Raising a lower bound with T1 and T2 operators, a few at a time: 4 electrons in 4 orbitals of cyclobutanone with its O–C2 bond stretched to 1.80 Å

Cyclobutanone (C₄H₆O, SMILES O=C1CCC1, with its heavy atoms numbered from the left), with its O–C2 bond stretched from 1.20 to 1.80 Å. We keep 4 electrons in 4 localized RHF/6-31G* orbitals, and freeze the other 34. Filled in the mean field: 1 = σ(O–C2), 2 = p(O). Empty: 3 = p(C2), 4 = σ*(O–C2).

Let a_p and b_p remove an up and a down electron from orbital p, and E_pq = a_p†a_q + b_p†b_q. Then H = Σ h_pq E_pq + ½ Σ (pq|rs) (E_pq E_rs − δ_qr E_ps) is defined by these rounded integrals, with h_pq = h_qp and (pq|rs) = (qp|rs) = (rs|pq). Any others are set to zero. That can drop small repulsion integrals, apart from their mean field, which we add to h. With that and the rounding, this H is only a model of the active space. Energies are in millihartree.
h11 = −2114, h22 = −1969, h33 = −1387, h44 = −1802, h14 = −218, h23 = 122
(11|11) = 617, (11|22) = 456, (11|33) = 489, (11|44) = 558, (22|22) = 690, (22|33) = 325, (22|44) = 588, (33|33) = 574, (33|44) = 414, (44|44) = 654
(12|12) = 23, (13|13) = 50, (14|14) = 164, (23|23) = 54, (24|24) = 29, (34|34) = 24
(11|14) = −51, (11|23) = 7, (22|14) = 143, (22|23) = −118, (33|14) = −111, (33|23) = 59, (44|14) = 86, (44|23) = −63
(12|13) = 18, (12|24) = 16, (12|34) = −17, (13|24) = −10, (13|34) = −30, (14|23) = −76, (24|34) = −4

E₀ is the lowest energy of this finite-basis H for 4 electrons with total spin 0. ⟨H⟩ is linear in the moments γ_pq = ⟨E_pq⟩ and Γ(pq|rs) = ⟨E_pq E_rs⟩ − δ_qr γ_ps, the spin-free one- and two-electron reduced density matrices (RDMs). As H is real, we can take the state to be real, with γ_pq = γ_qp and Γ(pq|rs) = Γ(rs|pq) = Γ(qp|sr). Minimizing ⟨H⟩ over all values of the moments that meet a chosen set of necessary conditions is a semidefinite program, and gives a lower bound (the variational 2-RDM method, or bootstrap).

Our operators are the excitations E_pq, the triplet excitations M_pq = √6 b_p†a_q, the singlet pairs S_pq = b_q a_p + b_p a_q, the triplet pairs T_pq = √6 a_q a_p, the hole pairs S† and T†, and c_p = √2 a_p and c†. The square roots only clear fractions. Averaging a state over all directions of its spin leaves γ and Γ unchanged, so we always do so, for trial states too. Then γ and Γ determine the averages of our operators' products, through ⟨a_p†a_q⟩ = γ_pq/2, ⟨a_p†b_r†b_s a_q⟩ = [2Γ(pq|rs) + Γ(ps|rq)]/6 and ⟨a_p†a_r†a_s a_q⟩ = [Γ(pq|rs) − Γ(ps|rq)]/6, and the same with a and b exchanged.

The N-representability conditions that we impose are:
- Sum rules, two for the number of electrons and one for the total spin: Σ γ_pp = 4, Σ_r Γ(pq|rr) = 3γ_pq and Σ_r Γ(pr|rq) = 0.
- The square O†O has ⟨O†O⟩ ≥ 0 for every real combination O of the operators in a chosen basis, so that their moment matrix ⟨A†B⟩ is positive semidefinite. It has a block for each type of operator, and the constant 1 counts as type E. Complete blocks give the P (S, T), Q (S†, T†) and G (E, M) conditions.

For a cubic operator O, the three-body terms cancel in the anticommutator {O†, O} = O†O + OO†, which we take as its square. So ⟨{O†, O}⟩ ≥ 0 is one more condition on the same moments (Erdahl). Cubic operators in the basis get blocks of their own, with entries ⟨{A†, B}⟩. The blocks Ec and Ma hold the products E_pq c_r (spin 1/2) and M_pq a_r (spin 3/2), and if complete they give the T2 condition. Sc and Ta hold S_pq c_r (spin 1/2) and T_pq a_r (spin 3/2), and give T1. Not all are independent, as S_pq c_r + S_qr c_p + S_rp c_q = 0. As in the T2′ condition, block Ec can also take linear operators L′ and L″, through ⟨(O + L′)†(O + L′) + (O + L″)(O + L″)†⟩ ≥ 0. We still write this as ⟨{O†, O}⟩, counting L′ and L″ among O's terms and marking them, as in c1′ and c1″.

This H is small enough to diagonalize, so we do that first. To make a trial state, we take the main kets of the exact lowest state, and optimize and round their amplitudes. This trial state, which we don't normalize, gives an upper bound. In its kets, pq creates the singlet pair a_p†b_q† + a_q†b_p†, and pp creates a_p†b_p†.
ψ = 200|11 22⟩ + 55|11 23⟩ + 36|14 23⟩ − 25|11 33⟩ − 25|22 44⟩ + 19|14 22⟩ + 13|13 24⟩ − 11|11 44⟩ − 8|22 33⟩ − 7|14 33⟩ + 7|33 44⟩ − 5|23 44⟩
Its energy is U ≈ −5156.210, and its correlation energy, counted from its first ket, is 75. The orbitals hold 1.88, 1.77, 0.22 and 0.12 electrons, each rounded separately. By the gap we mean U minus the lower bound, and by a gain or loss a rise or fall of the lower bound. We also use E₀ to judge our progress and decide when to stop.

We start with every linear and quadratic operator in the basis. The bound is then −5162.95.

At each step we look for single operators or small groups that would rule out the current minimizer, and shortlist them, mainly by cheap estimates that use ψ. We try each candidate by solving again, and keep the one that raises the bound most per operator. Those that we show or work through are picked afterwards: the winner, and a sample that favours large gains and violations. Choices are made before rounding, and ties or very near ties are broken arbitrarily. Gains, losses and computed bounds follow from the rounded gaps, so a very small gain or loss shows as zero. Moments, matrix entries, weights and other diagnostics are each rounded from unrounded values, so they can disagree in the last digits, or show as zero when small. Numbers are computed in floating point unless they are called proved. Proved bounds are rounded outwards, and the windows between them come from the printed numbers, as do percentages. By the minimizer we mean the optimal moments, taken near their analytic centre if they aren't unique.

The dual solution is a certificate: it writes ⟨H⟩ as the bound plus nonnegative terms, such as weighted squares. A term's slack is its value in ψ, so the slacks add up to the gap and show where the bound, or ψ, falls short. In a tight certificate, an operator's square can therefore have a large weight only if the operator nearly annihilates ψ. A certificate's split into squares isn't unique, so squares that we quote in different places can come from different splits.

Step 1. The gap is 6.74. We try 22 candidates, and show 6.
Slack in each block or other part of the certificate, leaving out any that rounds to zero: E 5.4, M 1.0, S 0.1, S† 0.2.
Terms with most slack, taking at most one from each block: the square of E14 + 0.61 E22 + 0.48 E44 − 1.16 + … with weight 254 has 3.5.
Gains from some candidates: M11a2, M12a4, M41a2, M41a3 and M42a4 → 1.17; M21a3, M22a4, M23a4, M32a4 and M33a4 → 1.05; S11c3, S14c3, S22c3, S44c2 and S44c3 → 0.93; S11c3, S14c3, S44c2 and S44c3 → 0.46; S13c2, S22c1 and S22c4 → 0.50; S44c1 → 0.02.
A larger group can help where its members can't. So when progress is slow, we may also add many of a block's operators at once, and repeatedly drop those that the certificate needs least. Of the groups along the way that are small enough for one step (never over 14) and keep over 15% of the gain that the pruning starts with, we take the one that gains most per operator. Blocks that are hardly violated or lack fewer than four operators are left out. A dash means that the operators added gain too little to be worth pruning, or that pruning left no such group. In block Ec the pruning starts from only 64 of the missing operators.
block | lowest eigenvalue if complete | missing operators | gain from all | group left by pruning | its gain | per operator
Ec | −0.062 | 72 | 5.31 | E11c4, E13c3, E14c4, E21c3, E22c1, E22c4, E23c4, E24c3, E33c1, E34c2, E34c3, E41c1, c1′, c4″ | 2.04 | 0.15
Ma | −0.065 | 24 | 3.35 | M11a4, M21a2, M21a3, M31a2, M42a3 | 1.55 | 0.31
Sc | −0.077 | 24 | 3.35 | S11c2, S11c3, S11c4, S12c3, S13c2, S14c2, S22c4, S44c2 | 2.21 | 0.28
We keep M11a4, M21a2, M21a3, M31a2 and M42a3.

If a square averages to −v at the minimizer, forcing it up to zero should raise the bound by about kv²/2, where k is its stiffness. A new operator often gains more than that, since it allows other squares too. One extra solve gives the stiffness of every square: 1/k = gᵀ(∇²Φ)⁻¹g, where g is the gradient of that average with respect to the independent moments, and Φ = −μ Σ log det is the interior-point solver's barrier, summed over the blocks and scalar inequalities, at the central path's point with μ = gap/200.

Step 2. The gap is 5.19. We try 23 candidates, and show 7.
(a) The minimizer has Γ(24|42) = −0.128 (−0.111 in ψ; coefficient 29 in ⟨H⟩, counting every term with this moment) and Γ(44|44) = 0.045 (0.032 in ψ). For A = M41a4, B = M21a2 and C = M31a2,
⟨{A†, A}⟩ = 3γ44 − Γ(11|44) − 2Γ(14|41) − 3Γ(44|44) = 0.018
⟨{A†, B}⟩ = −Γ(22|44) − 2Γ(24|42) = 0.081, ⟨{B†, B}⟩ = 3γ22 − Γ(11|22) − 2Γ(12|21) − 3Γ(22|22) = 0.49
⟨{A†, C}⟩ = −Γ(23|44) − 2Γ(24|43) = −0.03, ⟨{B†, C}⟩ = 3γ23 − 2Γ(11|23) − Γ(12|31) − 3Γ(22|23) = −1.38, ⟨{C†, C}⟩ = 3γ33 + Γ(11|22) − 2Γ(11|33) − Γ(12|21) − Γ(13|31) − 2Γ(22|33) − Γ(23|32) = 4.57
So O = A − 0.7B − 0.2C has ⟨{O†, O}⟩ = −0.047, against 0.0011 in ψ.
Adding M41a4 would give the enlarged matrix the lowest eigenvalue −0.035, whose eigenvector's square has stiffness 540, which suggests a gain of 0.33. It gains 0.28.
(b) The minimizer has Γ(14|32) = −0.061 (−0.030 in ψ; coefficient −152 in ⟨H⟩) and Γ(12|21) = −1.622 (−1.641 in ψ; coefficient 23 in ⟨H⟩). For A = M21a2, B = M32a4 and C = M31a2,
⟨{A†, A}⟩ = 3γ22 − Γ(11|22) − 2Γ(12|21) − 3Γ(22|22) = 0.488
⟨{A†, B}⟩ = Γ(12|34) + 2Γ(14|32) = −0.054, ⟨{B†, B}⟩ = 3γ33 − 2Γ(22|33) + Γ(22|44) − Γ(23|32) − Γ(24|42) − 2Γ(33|44) − Γ(34|43) = 0.23
⟨{A†, C}⟩ = 3γ23 − 2Γ(11|23) − Γ(12|31) − 3Γ(22|23) = −1.384, ⟨{B†, C}⟩ = Γ(12|24) + Γ(13|34) − Γ(14|22) + 2Γ(14|33) = −0.32, ⟨{C†, C}⟩ = 3γ33 + Γ(11|22) − 2Γ(11|33) − Γ(12|21) − Γ(13|31) − 2Γ(22|33) − Γ(23|32) = 4.57
So O = A + 0.6B + 0.35C has ⟨{O†, O}⟩ = −0.037, against 0.010 in ψ.
Adding M32a4 would give eigenvalue −0.031 and stiffness 1100, so we expect 0.53. It gains 0.62.
Gains from other candidates: M12a4, M13a4 and M43a4 → 0.28; S11c2, S11c3 and S14c2 → 0.22; S12c4 and S14c2 → 0.06; S24c3, S33c1 and S33c4 → 0.37; S24c3 and S33c4 → 0.16.
We keep M32a4, which takes two electrons from p(O) and σ*(O–C2) and puts one into p(C2).

Step 3. The gap is 4.57. We try 22 candidates, and show 8.
The minimizer has Γ(11|11) = 1.767 (1.786 in ψ) and γ44 = 0.140 (0.124 in ψ). For A = S11c4 and B = S22c4,
⟨{A†, A}⟩ = 8 − 8γ11 − 4γ44 + 4Γ(11|11) + 4Γ(11|44) = 0.002
⟨{A†, B}⟩ = 4Γ(12|12) = 0.091, ⟨{B†, B}⟩ = 8 − 8γ22 − 4γ44 + 4Γ(22|22) + 4Γ(22|44) = 0.25
So O = A − 0.3B has ⟨{O†, O}⟩ = −0.030, against 0.0075 in ψ.
Adding S11c4 and S22c4 would give eigenvalue −0.027 and stiffness 600, so we expect 0.22. They gain 0.17, though neither helps alone.
Other candidates:
add | lowest eigenvector of the enlarged matrix | eigenvalue −v | eigenvector's square in ψ | k | kv²/2 | gain
M12a3 | 0.8 M12a3 + 0.4 M21a3 + 0.3 M21a2 + 0.2 M11a4 + … | −0.031 | 0.0031 | 750 | 0.36 | 0.32
M12a4, M22a3, M43a4 | 0.9 M22a3 + 0.4 M43a4 + 0.1 M12a4 | −0.021 | 0.0009 | 920 | 0.20 | 0.14
M21a4, M41a2 | M21a4 − 0.06 M41a2 | −0.010 | 0.0082 | 2200 | 0.11 | 0.09
M22a4 | 0.7 M11a4 − 0.4 M21a2 − 0.3 M32a4 + 0.1 M22a4 + … | −0.0054 | 0.0011 | 8200 | 0.12 | 0.16
M23a4 | 0.6 M42a3 − 0.4 M11a4 + 0.4 M21a2 + 0.06 M23a4 + … | −0.0064 | 0.0030 | 7600 | 0.16 | 0.18
M31a3 | 0.8 M21a2 + 0.5 M31a3 − 0.3 M42a3 − 0.1 M32a4 + … | −0.016 | 0.0002 | 4200 | 0.54 | 0.37
M41a4 | 0.8 M41a4 − 0.5 M21a2 + 0.2 M42a3 − 0.1 M31a2 + … | −0.037 | 0.0006 | 670 | 0.46 | 0.37
We keep M31a3, which takes two electrons from σ(O–C2) and p(C2) and puts one into p(C2). The new certificate has M31a3 in the square of M21a2 − 0.81 M11a4 + 0.38 M31a3 − 0.2 M21a3 + 0.17 M31a2 + …, with weight 31, and its cross terms with M31a3 supply 14 of the coefficient 14 of Γ(11|23) in ⟨H⟩.

Step 4. The gap is 4.20. We try 22 candidates, and show 7.
Terms with most slack: the square of E14 + 0.62 E22 + 0.43 E44 − 1.24 + … with weight 278 has 3.1.
Gains from some candidates: M12a3 → 0.05; M12a4, M13a4 and M21a4 → 0.06; M22a4 → 0.09; M23a4 → 0.10; M33a4 → 0.09; S11c3 and S13c4 → 0.00; S13c2, S22c1 and S44c1 → 0.02.
We again add many operators at once and prune them. In block Ec the pruning starts from only 64 of the missing operators.
block | lowest eigenvalue if complete | missing operators | gain from all | group left by pruning | its gain | per operator
Ec | −0.027 | 72 | 2.77 | E11c2, E11c3, E13c4, E21c1, E22c2, E23c3, E24c4, E31c1, E33c2, E34c1, E41c2, E41c3, E43c1, c3′ | 0.63 | 0.045
Ma | −0.042 | 17 | 0.81 | M11a2, M12a3, M12a4, M32a3, M41a2, M41a3 | 0.70 | 0.12
Sc | −0.051 | 24 | 0.81 | S11c2, S11c3, S14c2, S44c2 | 0.30 | 0.075
We keep M11a2, M12a3, M12a4, M32a3, M41a2 and M41a3.

Step 5. The gap is 3.50. We try 20 candidates, and show 7.
(a) The minimizer has γ11 = 1.864 (1.878 in ψ) and Γ(12|21) = −1.620 (−1.641 in ψ; coefficient 23 in ⟨H⟩). For A = M11a4, B = M12a3, C = M21a3 and D = M22a4,
⟨{A†, A}⟩ = 3γ11 − 3Γ(11|11) − Γ(11|44) − 2Γ(14|41) = 0.0374
⟨{A†, B}⟩ = Γ(12|43) − Γ(13|42) = 0.02823, ⟨{B†, B}⟩ = 3γ11 − 2Γ(11|22) − 2Γ(11|33) − Γ(12|21) − Γ(13|31) + Γ(22|33) − Γ(23|32) = 0.0219
⟨{A†, C}⟩ = −2Γ(12|34) − Γ(14|32) = −0.0780, ⟨{B†, C}⟩ = −3Γ(12|12) = −0.0604, ⟨{C†, C}⟩ = 3γ22 − 2Γ(11|22) + Γ(11|33) − Γ(12|21) − Γ(13|31) − 2Γ(22|33) − Γ(23|32) = 0.2007
⟨{A†, D}⟩ = −Γ(11|22) − 2Γ(12|21) = −0.1119, ⟨{B†, D}⟩ = −2Γ(12|43) − Γ(13|42) = −0.0824, ⟨{C†, D}⟩ = Γ(12|34) − Γ(14|32) = 0.1114, ⟨{D†, D}⟩ = 3γ22 − 3Γ(22|22) − Γ(22|44) − 2Γ(24|42) = 0.682
So O = A + 0.7B + 0.5C + 0.17D has ⟨{O†, O}⟩ = −0.0015, against 0.0013 in ψ.
Adding M22a4 would give eigenvalue −0.0023 and stiffness 4700, so we expect 0.01. It gains 0.05.
(b) The minimizer has γ11 = 1.864 (1.878 in ψ) and Γ(14|41) = 0.076 (0.068 in ψ; coefficient 164 in ⟨H⟩). For A = M11a4, B = M21a3 and C = M33a4,
⟨{A†, A}⟩ = 3γ11 − 3Γ(11|11) − Γ(11|44) − 2Γ(14|41) = 0.03740
⟨{A†, B}⟩ = −2Γ(12|34) − Γ(14|32) = −0.0780, ⟨{B†, B}⟩ = 3γ22 − 2Γ(11|22) + Γ(11|33) − Γ(12|21) − Γ(13|31) − 2Γ(22|33) − Γ(23|32) = 0.2007
⟨{A†, C}⟩ = −Γ(11|33) − 2Γ(13|31) = 0.0745, ⟨{B†, C}⟩ = Γ(12|34) + 2Γ(14|32) = −0.0334, ⟨{C†, C}⟩ = 3γ33 − 3Γ(33|33) − Γ(33|44) − 2Γ(34|43) = 0.495
So O = A + 0.37B − 0.13C has ⟨{O†, O}⟩ = −0.00064, against 0.00056 in ψ.
Adding M33a4 would give eigenvalue −0.0027 and stiffness 4000, so we expect 0.01. It gains 0.05.
Gains from other candidates: M11a3 → 0.01; M22a4 and M23a4 → 0.08; M23a4 and M33a4 → 0.08; M43a4 → 0.01; S13c2, S22c4 and S23c1 → 0.01.
We keep M22a4, which takes two electrons from p(O) and σ*(O–C2) and puts one into p(O).

Step 6. The gap is 3.45. We try 13 candidates, and show 7.
Slack by part: E 2.71, S 0.23, S† 0.37, Ma 0.14.
Gains from some candidates: M13a4 → 0.01; M13a4 and M21a4 → 0.03; M22a3 → 0.01; M23a4 → 0.03; M31a4 → 0.01; M43a4 → 0.01; S13c2, S22c1 and S23c1 → 0.00.
We again add many operators at once and prune them. In block Ec the pruning starts from only 64 of the missing operators.
block | lowest eigenvalue if complete | missing operators | gain from all | group left by pruning | its gain | per operator
Ec | −0.017 | 72 | 2.02 | E11c4, E13c3, E14c4, E22c4, E23c1, E23c4, E24c3, E31c3, E32c1, E33c1, E34c2, E41c1, E41c4, c4′ | 0.53 | 0.038
Ma | −0.0055 | 10 | 0.06 | – | – | –
Sc | −0.0066 | 24 | 0.06 | – | – | –
We keep E11c4, E13c3, E14c4, E22c4, E23c1, E23c4, E24c3, E31c3, E32c1, E33c1, E34c2, E41c1, E41c4 and c4′.

Step 7. The gap is 2.915. We try 33 candidates, and show 7.
Terms with most slack: the square of E14 − 0.62 E23 + 0.61 E22 − 1.06 + … with weight 122 has 1.6; the square of c4′ − 0.56 E33c1 − 0.26 E31c3 − 0.24 E11c4 + … with weight 134 has 0.9.
The minimizer has Γ(23|32) = 0.177 (0.171 in ψ; coefficient 54 in ⟨H⟩) and Γ(12|34) = 0.059 (0.052 in ψ; coefficient −34 in ⟨H⟩). For A = M32a3, B = M21a4, C = M41a3 and D = M41a2,
⟨{A†, A}⟩ = 3γ33 − Γ(22|33) − 2Γ(23|32) − 3Γ(33|33) = 0.0387
⟨{A†, B}⟩ = 0, ⟨{B†, B}⟩ = 3γ22 − 2Γ(11|22) + Γ(11|44) − Γ(12|21) − Γ(14|41) − 2Γ(22|44) − Γ(24|42) = 0.0278
⟨{A†, C}⟩ = −2Γ(12|34) − Γ(14|32) = −0.0795, ⟨{B†, C}⟩ = −3Γ(24|34) = 0.0750, ⟨{C†, C}⟩ = 3γ44 + Γ(11|33) − 2Γ(11|44) − Γ(13|31) − Γ(14|41) − 2Γ(33|44) − Γ(34|43) = 0.5219
⟨{A†, D}⟩ = 2Γ(13|34) + Γ(14|33) = 0.0858, ⟨{B†, D}⟩ = −3Γ(24|24) = 0.3162, ⟨{C†, D}⟩ = Γ(11|23) − Γ(12|31) − 2Γ(23|44) − Γ(24|43) = 1.104, ⟨{D†, D}⟩ = 3γ44 + Γ(11|22) − 2Γ(11|44) − Γ(12|21) − Γ(14|41) − 2Γ(22|44) − Γ(24|42) = 4.867
So O = A + 0.5B + 0.36C − 0.13D has ⟨{O†, O}⟩ = −0.0014, against 0.0052 in ψ.
Adding M21a4 would give eigenvalue −0.0045 and stiffness 2000, so we expect 0.020. It gains 0.028.
Other candidates:
add | eigenvector | −v | in ψ | k | kv²/2 | gain
E11c1 | 0.7 c4′ − 0.5 E33c1 + 0.2 E34c2 + 0.09 E11c1 + … | −0.00059 | 0.0060 | 74000 | 0.013 | 0.037
E31c2 | 0.7 c4′ + 0.3 E34c2 + 0.3 E31c3 − 0.2 E31c2 + … | −0.0021 | 0.0030 | 44000 | 0.10 | 0.202
E42c2 | 0.8 c4′ − 0.4 E33c1 − 0.2 E31c3 + 0.04 E42c2 + … | −0.0017 | 0.0025 | 140000 | 0.20 | 0.287
E43c2 | 0.8 c4′ − 0.4 E33c1 − 0.2 E31c3 + 0.06 E43c2 + … | −0.00063 | 0.0031 | 350000 | 0.069 | 0.104
c1″ | 0.7 c1″ − 0.6 c4′ + 0.3 E11c4 + 0.3 E33c1 + … | −0.0036 | 0.0023 | 54000 | 0.35 | 0.405
M23a4 | 0.7 M42a3 + 0.5 M22a4 − 0.3 M21a3 + 0.2 M23a4 + … | −0.010 | 0.0026 | 1100 | 0.055 | 0.073
We keep c1″.

Step 8. The gap is 2.510. We try 32 candidates, and show 9.
add | eigenvector | −v | in ψ | k | kv²/2 | gain
E24c2 | 0.7 c4′ − 0.4 c1″ − 0.3 E33c1 + 0.1 E24c2 + … | −0.00024 | 0.0028 | 370000 | 0.011 | 0.027
E24c2, E33c4 | 0.7 c1″ − 0.4 c4′ − 0.3 E24c2 − 0.3 E22c4 + … | −0.0014 | 0.0024 | 93000 | 0.091 | 0.182
E24c2, E33c4, E42c3 | 0.6 c4′ − 0.5 c1″ + 0.3 E24c2 + 0.2 E22c4 + … | −0.0018 | 0.0021 | 62000 | 0.10 | 0.227
E32c4 | 0.7 c4′ − 0.4 c1″ − 0.4 E33c1 − 0.1 E32c4 + … | −0.00042 | 0.0030 | 240000 | 0.021 | 0.050
E32c4, E33c4 | 0.8 c1″ − 0.4 c4′ + 0.2 E33c1 + 0.2 E32c4 + … | −0.0017 | 0.0025 | 100000 | 0.14 | 0.186
E33c4 | 0.8 c1″ − 0.5 c4′ + 0.2 E33c1 + 0.1 E33c4 + … | −0.00048 | 0.0027 | 280000 | 0.032 | 0.061
M21a4 | 0.7 M11a2 − 0.5 M21a4 − 0.4 M41a3 − 0.3 M32a3 + … | −0.0024 | 0.0021 | 2200 | 0.006 | 0.013
M23a4 | 0.7 M42a3 + 0.5 M22a4 − 0.4 M21a3 + 0.2 M23a4 + … | −0.0090 | 0.00071 | 1000 | 0.041 | 0.045
M31a4 | 0.9 M31a4 + 0.4 M11a2 − 0.3 M32a3 − 0.08 M12a4 + … | −0.00087 | 0.00016 | 5300 | 0.002 | 0.004
We keep E32c4 and E33c4.

Step 9. The gap is 2.324. We try 31 candidates, and show 7.
add | eigenvector | −v | in ψ | k | kv²/2 | gain
E13c2 | 0.8 c4′ − 0.4 E33c1 − 0.3 E13c2 − 0.2 E31c3 + … | −0.00075 | 0.0025 | 82000 | 0.023 | 0.039
E42c2 | 0.8 c4′ − 0.4 E33c1 + 0.3 c1″ + 0.04 E42c2 + … | −0.0014 | 0.0022 | 170000 | 0.17 | 0.160
E42c3 | 0.8 c4′ − 0.4 E33c1 + 0.3 c1″ + 0.1 E42c3 + … | −0.0011 | 0.0023 | 76000 | 0.046 | 0.061
E43c2 | 0.8 c4′ − 0.4 E33c1 − 0.2 E31c3 + 0.06 E43c2 + … | −0.00059 | 0.0028 | 150000 | 0.026 | 0.040
M22a3 | 0.8 M11a2 − 0.5 M41a3 − 0.4 M32a3 + 0.1 M22a3 + … | −0.00016 | 0.000050 | 110000 | 0.001 | 0.004
M23a4 | 0.6 M42a3 + 0.5 M22a4 + 0.4 M32a4 + 0.2 M23a4 + … | −0.0028 | 0.00061 | 1800 | 0.007 | 0.026
M31a4 | 0.7 M31a4 − 0.5 M11a2 + 0.4 M41a3 − 0.1 M41a2 + … | −0.00092 | 0.00039 | 4000 | 0.002 | 0.003
We keep E42c2, which takes two electrons from p(O) and puts one into σ*(O–C2).

Step 10. The gap is 2.164. We try 34 candidates, and show 7.
Slack by part: E 1.26, S 0.07, S† 0.08, Ec 0.69, Ma 0.06.
Terms with most slack: the square of E14 + 0.59 E22 − 0.56 E23 − 1.06 + … with weight 110 has 1.3; the square of c4′ − 0.74 c1″ − 0.44 E33c1 − 0.2 E31c3 + … with weight 97 has 0.40.
add | eigenvector | −v | in ψ | k | kv²/2 | gain
E13c2 | 0.8 c4′ − 0.4 E33c1 − 0.2 E31c3 − 0.1 E13c2 + … | −0.00015 | 0.0019 | 300000 | 0.003 | 0.012
E14c1 | 0.8 c4′ + 0.4 c1″ − 0.3 E33c1 − 0.09 E14c1 + … | −0.00043 | 0.00090 | 250000 | 0.023 | 0.054
E24c2 | 0.8 c4′ + 0.4 E24c2 − 0.3 E33c1 + 0.2 E22c4 + … | −0.00092 | 0.0016 | 37000 | 0.016 | 0.056
E43c2 | 0.8 c4′ − 0.4 E33c1 + 0.3 c1″ − 0.04 E43c2 + … | −0.00010 | 0.0021 | 560000 | 0.003 | 0.009
M23a4 | 0.7 M42a3 + 0.5 M22a4 + 0.3 M32a4 + 0.2 M23a4 + … | −0.0055 | 0.0011 | 1100 | 0.017 | 0.037
M31a4 | 0.8 M31a4 + 0.6 M11a2 − 0.3 M32a3 − 0.2 M41a3 + … | −0.0020 | 0.00019 | 4400 | 0.009 | 0.007
S14c3, S33c2, S44c2 | S33c2 + 0.2 S14c3 − 0.08 S44c2 | −0.0012 | 0.0011 | 2600 | 0.002 | 0.002
We keep E24c2, which takes two electrons from p(O) and σ*(O–C2) and puts one into p(O).

Step 11. The gap is 2.108. We try 38 candidates, and show 7.
add | eigenvector | −v | in ψ | k | kv²/2 | gain
E12c2, E44c1, c1′ | 0.4 E44c1 + 0.3 c1″ − 0.3 E22c4 − 0.3 E12c2 + … | −0.0036 | 0.0043 | 7400 | 0.048 | 0.134
E14c1 | 0.8 c4′ + 0.4 c1″ − 0.3 E33c1 − 0.1 E14c1 + … | −0.00049 | 0.0010 | 190000 | 0.023 | 0.043
E43c3 | 0.7 c4′ + 0.5 c1″ − 0.3 E33c1 + 0.1 E43c3 + … | −0.00024 | 0.0018 | 330000 | 0.010 | 0.022
c4″ | 0.8 c4′ + 0.3 c4″ + 0.3 c1″ − 0.2 E33c1 + … | −0.00030 | 0.00076 | 610000 | 0.027 | 0.029
M13a4 | 0.8 M11a2 − 0.4 M41a3 − 0.3 M32a3 − 0.014 M13a4 + … | −0.00030 | 0.000065 | 120000 | 0.005 | 0.013
M22a3 | 0.8 M11a2 − 0.4 M41a3 + 0.3 M22a3 − 0.2 M32a3 + … | −0.0011 | 0.00011 | 33000 | 0.020 | 0.039
M23a4 | 0.6 M42a3 + 0.5 M22a4 + 0.4 M32a4 + 0.2 M23a4 + … | −0.0031 | 0.00087 | 1300 | 0.006 | 0.019
We keep E12c2, E44c1 and c1′.

Step 12. The gap is 1.974. We try 27 candidates, and show 7.
add | eigenvector | −v | in ψ | k | kv²/2 | gain
E11c1 | 0.6 c4′ + 0.4 c1″ − 0.4 E33c1 + 0.2 E11c1 + … | −0.000069 | 0.0013 | 130000 | <0.001 | 0.001
E13c2 | 0.6 c4′ − 0.4 E33c1 + 0.4 c1″ − 0.3 E13c2 + … | −0.00031 | 0.0011 | 58000 | 0.003 | 0.005
E14c1 | 0.8 c1″ − 0.3 E22c4 − 0.2 E14c4 − 0.1 E14c1 + … | −0.00024 | 0.0033 | 130000 | 0.004 | 0.009
E21c3 | 0.7 c1″ + 0.3 E33c4 − 0.2 E14c4 + 0.2 E21c3 + … | −0.00044 | 0.0038 | 110000 | 0.011 | 0.028
E21c3, E31c2 | 0.5 E31c3 − 0.4 c1″ + 0.3 E34c2 − 0.3 E33c4 + … | −0.0014 | 0.0040 | 19000 | 0.019 | 0.056
M22a3 | 0.8 M11a2 − 0.4 M41a3 + 0.2 M22a3 − 0.2 M12a4 + … | −0.00067 | 0.00028 | 54000 | 0.012 | 0.030
M23a4 | 0.7 M42a3 + 0.5 M22a4 + 0.4 M12a3 + 0.2 M23a4 + … | −0.0025 | 0.00033 | 1400 | 0.004 | 0.015
We keep M22a3, which takes two electrons from p(O) and p(C2) and puts one into p(O). The new certificate has M22a3 in the square of M11a2 − 0.56 M41a3 − 0.41 M32a3 + 0.17 M22a3 + …, with weight 43, and its cross terms with M22a3 supply 30 of the coefficient 36 of Γ(12|31) in ⟨H⟩.

Step 13. The gap is 1.944. We try 36 candidates, and show 10.
add | eigenvector | −v | in ψ | k | kv²/2 | gain
E13c2, E21c3, E31c2 | 0.5 E31c3 − 0.3 c1″ + 0.3 E34c2 − 0.3 E21c3 + … | −0.0017 | 0.0033 | 17000 | 0.025 | 0.097
E21c3 | 0.8 c1″ + 0.3 E33c4 − 0.2 E22c4 + 0.1 E21c3 + … | −0.00041 | 0.0036 | 180000 | 0.015 | 0.043
E21c3, E31c2 | 0.5 E31c3 − 0.4 c1″ + 0.3 E34c2 − 0.3 E33c4 + … | −0.0015 | 0.0037 | 18000 | 0.020 | 0.085
E22c1 | 0.5 c4′ − 0.5 E33c1 + 0.3 c1′ − 0.2 E22c1 + … | −0.00010 | 0.0019 | 670000 | 0.003 | 0.009
E31c2 | 0.7 c1″ − 0.4 c4′ − 0.3 E22c4 + 0.07 E31c2 + … | −0.00019 | 0.0028 | 200000 | 0.004 | 0.018
E34c3 | 0.7 c1″ − 0.3 c4′ + 0.3 E33c4 + 0.09 E34c3 + … | −0.00020 | 0.0033 | 570000 | 0.011 | 0.026
M13a4 | 0.7 M11a2 − 0.4 M41a3 − 0.4 M32a3 + 0.014 M13a4 + … | −0.000067 | 0.00023 | 130000 | <0.001 | 0.002
M23a4 | 0.6 M12a3 + 0.5 M42a3 + 0.5 M22a4 + 0.1 M23a4 + … | −0.0021 | 0.00020 | 2200 | 0.005 | 0.026
M31a4 | 0.8 M11a2 + 0.5 M31a4 − 0.2 M41a3 − 0.2 M12a4 + … | −0.0012 | 0.00024 | 5600 | 0.004 | 0.014
S14c2, S14c3, S22c3 | S22c3 + 0.2 S14c2 − 0.1 S14c3 | −0.00058 | 0.0010 | 3800 | 0.001 | 0.001
We keep E21c3, which takes two electrons from σ(O–C2) and p(C2) and puts one into p(O).

Step 14. The gap is 1.901. We try 30 candidates, and show 8.
add | eigenvector | −v | in ψ | k | kv²/2 | gain
E13c2 | 0.5 c4′ − 0.4 E13c2 + 0.3 E24c2 − 0.3 E33c1 + … | −0.00050 | 0.0017 | 26000 | 0.003 | 0.007
E22c1 | 0.5 c1′ − 0.4 E33c1 + 0.3 c4′ − 0.2 E22c1 + … | −0.00016 | 0.0034 | 310000 | 0.004 | 0.011
E31c2 | 0.5 E31c3 − 0.4 c1″ + 0.3 E34c2 − 0.1 E31c2 + … | −0.00090 | 0.0034 | 20000 | 0.008 | 0.042
E43c2 | 0.6 c4′ − 0.4 E33c1 + 0.3 E12c2 − 0.3 E43c2 + … | −0.00067 | 0.0013 | 24000 | 0.005 | 0.017
E43c3 | 0.7 c1″ + 0.5 c4′ + 0.3 E33c4 + 0.1 E43c3 + … | −0.00023 | 0.0020 | 160000 | 0.004 | 0.007
M23a4 | 0.6 M42a3 + 0.5 M22a4 + 0.5 M12a3 + 0.1 M23a4 + … | −0.0030 | 0.00026 | 1500 | 0.007 | 0.025
M31a4 | 0.8 M11a2 + 0.6 M31a4 − 0.2 M41a3 − 0.2 M12a4 + … | −0.0016 | 0.00012 | 6000 | 0.008 | 0.020
S11c2, S14c2, S22c3 | S22c3 + 0.3 S14c2 − 0.03 S11c2 | −0.00034 | 0.00092 | 4000 | <0.001 | 0.001
We keep E31c2, which takes two electrons from σ(O–C2) and p(O) and puts one into p(C2).

Step 15. The gap is 1.859. We try 27 candidates, and show 8.
add | eigenvector | −v | in ψ | k | kv²/2 | gain
E13c2 | 0.5 c4′ − 0.3 E13c2 + 0.3 E22c4 + 0.3 E34c2 + … | −0.00045 | 0.0027 | 40000 | 0.004 | 0.012
E42c3 | 0.6 c4′ − 0.5 E42c3 − 0.3 E24c2 − 0.3 E34c2 + … | −0.0010 | 0.0012 | 3800 | 0.002 | 0.004
E43c2 | 0.7 c4′ − 0.4 E33c1 − 0.3 E43c2 + 0.3 E12c2 + … | −0.00084 | 0.0011 | 15000 | 0.005 | 0.019
E43c2, E43c3, E44c4 | 0.4 E43c2 + 0.4 E43c3 − 0.4 E12c2 − 0.3 c4′ + … | −0.0030 | 0.00050 | 2500 | 0.011 | 0.025
M13a4 | 0.7 M11a2 + 0.6 M22a3 − 0.3 M41a3 + 0.05 M13a4 + … | −0.0011 | 0.00040 | 17000 | 0.010 | 0.022
M21a4 | 0.6 M21a4 − 0.6 M11a2 − 0.4 M22a3 + 0.3 M41a3 + … | −0.0035 | 0.00021 | 2100 | 0.013 | 0.023
M23a4 | 0.7 M42a3 + 0.5 M22a4 − 0.3 M21a3 + 0.2 M23a4 + … | −0.0055 | 0.00056 | 1100 | 0.017 | 0.035
M43a4 | 0.7 M11a2 + 0.5 M22a3 − 0.4 M41a3 + 0.2 M43a4 + … | −0.00080 | 0.00034 | 17000 | 0.005 | 0.016
We keep M23a4, which takes two electrons from p(C2) and σ*(O–C2) and puts one into p(O). To see why M22a4 and M23a4 go together, note that (M22a4)†|11 23⟩ = −(M23a4)†|11 22⟩. These kets have amplitudes 55 and 200 in ψ, so they cancel in the adjoint of M22a4 + 0.28 M23a4. Its square averages to 0.24 in ψ, against 0.65 for M22a4 alone. The new certificate has M23a4 in the square of M12a3 + 0.71 M42a3 + 0.54 M32a4 + 0.31 M22a4 + 0.1 M23a4 + …, with weight 13, and its cross terms with M23a4 supply 5.6 of the coefficient 29 of Γ(24|24) in ⟨H⟩.

Step 16. The gap is 1.824. We try 25 candidates, and show 6.
add | eigenvector | −v | in ψ | k | kv²/2 | gain
E11c1 | 0.7 c1″ − 0.3 E34c2 − 0.3 E11c1 − 0.3 c4′ + … | −0.00015 | 0.0021 | 480000 | 0.005 | 0.008
E21c2 | 0.8 c1″ − 0.3 c4′ − 0.2 E34c2 + 0.2 E21c2 + … | −0.000087 | 0.0017 | 1400000 | 0.005 | 0.008
M11a3 | 0.7 M11a2 + 0.5 M22a3 − 0.4 M41a3 + 0.1 M11a3 + … | −0.00042 | 0.00018 | 49000 | 0.004 | 0.012
M11a3, M13a4 | 0.5 M11a3 − 0.5 M11a2 − 0.4 M32a3 − 0.4 M12a4 + … | −0.0019 | 0.00032 | 15000 | 0.027 | 0.045
M13a4 | 0.7 M11a2 + 0.6 M22a3 − 0.4 M41a3 + 0.04 M13a4 + … | −0.00072 | 0.00032 | 27000 | 0.007 | 0.016
M13a4, M43a4 | 0.5 M22a3 − 0.5 M43a4 + 0.4 M11a2 + 0.4 M32a3 + … | −0.0013 | 0.00024 | 33000 | 0.028 | 0.045
We keep M11a3 and M13a4. Note that (M12a4)†|11 23⟩ = −(M13a4)†|11 22⟩. These kets have amplitudes 55 and 200 in ψ, so they cancel in the adjoint of M12a4 + 0.28 M13a4. Its square averages to 0.27 in ψ, against 0.49 for M12a4 alone. The new certificate has M13a4 in the square of M11a3 − 0.65 M12a4 − 0.5 M32a3 − 0.24 M13a4 + …, with weight 34, and its cross terms with M13a4 supply −49 of the coefficient −102 of Γ(11|14) in ⟨H⟩.

Step 17. The gap is 1.779. We try 14 candidates, and show 8.
add | eigenvector | −v | in ψ | k | kv²/2 | gain
E13c2 | 0.5 c4′ − 0.3 E13c2 + 0.3 E34c2 − 0.3 E33c1 + … | −0.00044 | 0.0023 | 52000 | 0.005 | 0.013
E21c2 | 0.7 c4′ − 0.4 E33c1 + 0.3 E34c2 − 0.2 E21c2 + … | −0.000045 | 0.0016 | 260000 | <0.001 | 0.002
E22c1 | 0.5 c4′ − 0.4 E33c1 + 0.3 c1′ − 0.1 E22c1 + … | −0.000036 | 0.0028 | 770000 | <0.001 | 0.002
E34c3 | 0.7 c1″ + 0.6 c4′ − 0.3 E33c1 − 0.1 E34c3 + … | −0.000058 | 0.00080 | 320000 | 0.001 | 0.002
E42c3 | 0.8 c1″ − 0.3 E31c3 + 0.2 c4′ + 0.1 E42c3 + … | −0.000068 | 0.0013 | 200000 | <0.001 | 0.002
E43c3 | 0.6 c4′ + 0.5 c1″ − 0.4 E33c1 + 0.1 E43c3 + … | −0.00019 | 0.00091 | 270000 | 0.005 | 0.010
M21a4 | 0.7 M21a4 − 0.6 M11a2 + 0.3 M41a3 + 0.3 M11a3 + … | −0.0012 | 0.00024 | 9800 | 0.007 | 0.011
M31a4 | 0.6 M31a4 + 0.5 M11a3 − 0.5 M12a4 + 0.3 M11a2 + … | −0.0018 | 0.00007 | 8700 | 0.014 | 0.030
We keep M31a4, which takes two electrons from σ(O–C2) and σ*(O–C2) and puts one into p(C2). Since M31a4 takes an electron from the nearly empty σ*(O–C2), and its adjoint puts an electron into the nearly full σ(O–C2), both nearly annihilate ψ, and its square averages to only 0.021 there. The new certificate has M31a4 in the square of M32a3 − 0.78 M11a3 + 0.67 M12a4 − 0.55 M11a2 − 0.54 M31a4 + …, with weight 13, and its cross terms with M31a4 supply −22 of the coefficient −34 of Γ(12|43) in ⟨H⟩.

At steps 5, 8, 10 and 16 we also tried adding many operators at once and pruning them, but got no better small group. With 43 operators added, the bound is −5157.959 and the gap is 1.749. We stop here, after trying one more step and undoing it, because its best candidate, E13c2, E14c1, E43c3 and E44c4, found by adding many operators at once and pruning them, would gain 0.062, which is only 0.016 per operator.

To judge what completing one block would gain, we can add up kv²/2 over the negative eigenvectors that it would have at the last minimizer:
block | lowest eigenvalue | Σ kv²/2 | gain
Ec | −0.0075 | 0.32 | 0.331
Ma | −0.0012 | 0.005 | 0.007
Sc | −0.0016 | 0.005 | 0.007
Ta | 0 | 0 | 0.000
Completing every cubic block would leave a gap of 1.409.

To see which of the first 16 choices still matter, we take each out of the final basis in turn:
operators | gain when added | loss if removed now
M11a4, M21a2, M21a3, M31a2, M42a3 | 1.55 | 0.098
M32a4 | 0.62 | 0.002
M31a3 | 0.37 | 0.020
M11a2, M12a3, M12a4, M32a3, M41a2, M41a3 | 0.70 | 0.529
M22a4 | 0.05 | 0.012
E11c4, E13c3, E14c4, E22c4, E23c1, E23c4, E24c3, E31c3, E32c1, E33c1, E34c2, E41c1, E41c4, c4′ | 0.53 | 1.64
c1″ | 0.405 | 0.180
E32c4, E33c4 | 0.186 | 0.293
E42c2 | 0.160 | 0.049
E24c2 | 0.056 | 0.136
E12c2, E44c1, c1′ | 0.134 | 0.217
M22a3 | 0.030 | 0.014
E21c3 | 0.043 | 0.121
E31c2 | 0.042 | 0.084
M23a4 | 0.035 | 0.023
M11a3, M13a4 | 0.045 | 0.067

The sum-of-squares certificate for the conditions that we chose, rounded to rational numbers and verified in exact arithmetic, proves E₀ ≥ −5157.960. These are some of its main squares:
weight | operator | slack
84 | E14 + 0.57 E22 − 0.56 E23 − 1.02 + … | 0.91
46 | c4′ − 0.87 c1″ + 0.69 E22c4 + 0.64 E34c2 + … | 0.74
33 | M42a3 + 0.29 M31a3 − 0.14 M11a4 − 0.12 M21a3 + … | 0.01
31 | M11a3 − 0.77 M32a3 − 0.69 M12a4 − 0.24 M13a4 + … | 0.01
7.8 | M12a3 + 0.36 M11a4 + 0.31 M21a3 + 0.27 M22a4 + … | 0.002
7.7 | M11a2 − 0.62 M32a3 + 0.61 M31a4 − 0.49 M41a3 + … | 0.001

With the trial state, we have proved −5157.960 ≤ E₀ ≤ −5156.210, a window of 1.750, or 2.3% of ψ's correlation energy. Our earlier diagonalization gave E₀ ≈ −5156.241, so the lower bound is off by 1.719 and the upper by 0.031.